A one-dimensional cluster A₄B₂ with contact forces

The real line holds four bosons A of mass 2 and two bosons B of mass 1. H = Σpᵢ²/2mᵢ + Σgᵢⱼδ(xᵢ − xⱼ) over 15 pairs (ħ = 1), where g(AA) = −3, g(AB) = −1 and g(BB) = 1. Is A₄B₂ stable, and where is the bottom E of its spectrum?

Decimal bounds, including those on the margin of stability, are rounded outwards (lower ones down, upper ones up). Percentages come from the printed bounds.

A pair of reduced mass μ has the cusp exp(−κ|x|), with κ = −μg: κ(AA) = 3 × 1 = 3, κ(AB) = 1 × 2/3 = 2/3 and κ(BB) = −1 × 1/2 = −1/2. So A₂ is bound at −½ × 3 × 3 = −9/2 and AB is bound at −½ × 2/3 × 1 = −1/3.

Hall–Post: the internal kinetic energy is the sum of the pairs' relative ones with weights (mᵢ + mⱼ)/10, and each weight divides that pair's energy. Dropping the BB repulsion leaves E ≥ −6 × (9/2)/(2/5) − 8 × (1/3)/(3/10) = −1375/18 ≥ −76.3889.

Barta: E is at least the least Hψ/ψ of any positive ψ. The product ψ of the 15 cusps cancels every δ, and decays in each gap at the rate a = Σκ of the pairs spanning it. With vᵢ = −∂ᵢ ln ψ/mᵢ, the nine orderings up to reflection have
ordering | a | v | Hψ/ψ = −Σ½mv² | probability, rounded to sum to 1
AAAABB | 31/3, 44/3, 13, 16/3, 13/6 | −31/6, −13/6, 5/6, 23/6, 19/6, 13/6 | −1949/36 | 0.2409
AAABAB | 31/3, 44/3, 13, 67/6, 13/6 | −31/6, −13/6, 5/6, 11/6, 9/2, 13/6 | −2029/36 | 0.1150
AAABBA | 31/3, 44/3, 13, 67/6, 31/3 | −31/6, −13/6, 5/6, 11/6, 5/6, 31/6 | −2189/36 | 0.0241
AABAAB | 31/3, 44/3, 85/6, 67/6, 13/6 | −31/6, −13/6, 1/2, 3/2, 9/2, 13/6 | −2029/36 | 0.1056
AABABA | 31/3, 44/3, 85/6, 67/6, 31/3 | −31/6, −13/6, 1/2, 3/2, 5/6, 31/6 | −2189/36 | 0.0221
AABBAA | 31/3, 44/3, 85/6, 44/3, 31/3 | −31/6, −13/6, 1/2, −1/2, 13/6, 31/6 | −2269/36 | 0.0084
ABAAAB | 31/3, 67/6, 85/6, 67/6, 13/6 | −31/6, −5/6, −3/2, 3/2, 9/2, 13/6 | −1949/36 | 0.1387
ABAABA | 31/3, 67/6, 85/6, 67/6, 31/3 | −31/6, −5/6, −3/2, 3/2, 5/6, 31/6 | −703/12 | 0.0145
BAAAAB | 13/6, 67/6, 85/6, 67/6, 13/6 | −13/6, −9/2, −3/2, 3/2, 9/2, 13/6 | −1789/36 | 0.3307
The least value, in AABBAA, proves E ≥ −2269/36 ≥ −63.0278. The probabilities go as 1/Πa, halved for AABBAA, ABAABA and BAAAAB with no separate mirror image, and averaging with their unrounded values gives E ≤ −53.6074.

The v need not be a gradient. Squaring ∂ᵢ + mᵢvᵢ proves E ≥ −max Σ½mv² whenever the separation speeds of two neighbours, before and after their exchange, add up to at least −2g: 6 for AA, 2 for AB and −2 for BB. The optimum rounds to this, with v reversed and negated in mirror images.
ordering | v | Σ½mv²
AAAABB | −5.16, −2.16, 0.84, 3.84, 3.14, 2.14 | 53.962
AAABAB | −5.11, −2.11, 0.89, 1.56, 4.26, 2.54 | 53.9465
AAABBA | −5.02, −2.02, 0.98, 1.92, 0.92, 4.64 | 54.0372
AABAAB | −5.04, −2.04, 0.04, 1.37, 4.37, 2.65 | 54.04905
AABABA | −4.95, −1.95, 0.35, 1.41, 1.07, 4.79 | 53.8709
AABBAA | −4.84, −1.84, 0.5, −0.5, 1.84, 4.84 | 53.8724
ABAAAB | −4.98, −1.47, −1.55, 1.45, 4.45, 2.75 | 53.9696
ABAABA | −4.9, −1.2, −1.5, 1.5, 1.2, 4.9 | 53.96
BAAAAB | −2.99, −4.5, −1.5, 1.5, 4.5, 2.99 | 53.9401
In AAAABB, for instance, AA has 2 × 3 = 6, AB has −0.7 + 2.7 = 2 with AAABAB and BB has 2 × (−1) = −2. Hence E ≥ −54.04905.

For an upper bound, let the rate in a gap depend freely on the two groups that it separates: a = 10.2 for A–A₃B₂, 2.7 for B–A₄B, 14.6 for A₂–A₂B₂, 11.5 for AB–A₃B, 5.7 for B₂–A₄, 13.1 for A₃–AB₂ and 14.5 for A₂B–A₂B.
ordering | probability, rounded to sum to 1 | v | Σ½mv² | contacts Σga
AAAABB | 0.2527 | −5.1, −2.2, 0.75, 3.7, 3, 2.7 | 53.25 | −30.6 − 43.8 − 39.3 − 5.7 + 2.7 = −116.7
AAABAB | 0.1252 | −5.1, −2.2, 0.75, 1.6, 4.4, 2.7 | 55.70 | −30.6 − 43.8 − 13.1 − 11.5 − 2.7 = −101.7
AAABBA | 0.0332 | −5.1, −2.2, 0.75, 1.6, 1.3, 5.1 | 59.55 | −30.6 − 43.8 − 13.1 + 11.5 − 10.2 = −86.2
AABAAB | 0.1132 | −5.1, −2.2, 0.1, 1.5, 4.4, 2.7 | 56.11 | −30.6 − 14.6 − 14.5 − 34.5 − 2.7 = −96.9
AABABA | 0.0299 | −5.1, −2.2, 0.1, 1.5, 1.3, 5.1 | 59.96 | −30.6 − 14.6 − 14.5 − 11.5 − 10.2 = −81.4
AABBAA | 0.0118 | −5.1, −2.2, 0.1, −0.1, 2.2, 5.1 | 61.71 | −30.6 − 14.6 + 14.5 − 14.6 − 30.6 = −75.9
ABAAAB | 0.1437 | −5.1, −1.3, −1.5, 1.5, 4.4, 2.7 | 54.36 | −10.2 − 11.5 − 43.5 − 34.5 − 2.7 = −102.4
ABAABA | 0.0190 | −5.1, −1.3, −1.5, 1.5, 1.3, 5.1 | 58.21 | −10.2 − 11.5 − 43.5 − 11.5 − 10.2 = −86.9
BAAAAB | 0.2713 | −2.7, −4.4, −1.5, 1.5, 4.4, 2.7 | 50.51 | −2.7 − 34.5 − 43.5 − 34.5 − 2.7 = −117.9
The unrounded entries give E ≤ −53.8365, and sums of 3, 8 and 24 such functions, which lack in–out correlation between identical particles, give −53.8626, −53.8725 and −53.8768 (1.0 s).

Against E ≤ −53.8768, relative gaps are 42% for Hall–Post, 17% for Barta and 0.16% for the unrounded v, whose bound is −53.9646 (30 ms). Dropping the BB repulsion lowers that to −55.230. Uncertified, the optimum's multipliers (and the trial state) give probability 0.239 (0.264) to BAAAAB, 0.272 (0.258) to AAAABB and 0.144 (0.143) to ABAAAB, the trial state's three likeliest orderings, while ⟨δ⟩ is 5.13 (5.12) for AA, 2.10 (2.09) for AB and 1.11 (1.18) for BB.

The same bound on the fragments gives thresholds of at least −50.0914 for B + A₄B, −45 for B₂ + A₄, at least −22.8957 for A + A₃B₂, at least −21.2127 for AB + A₃B, at least −18.5359 for A₃ + AB₂, at least −11.5866 for A₂B + A₂B and at least −11.0832 for A₂ + A₂B₂. So A₄B₂ is stable, by at least 3.7854, or about 7.0% of |E|.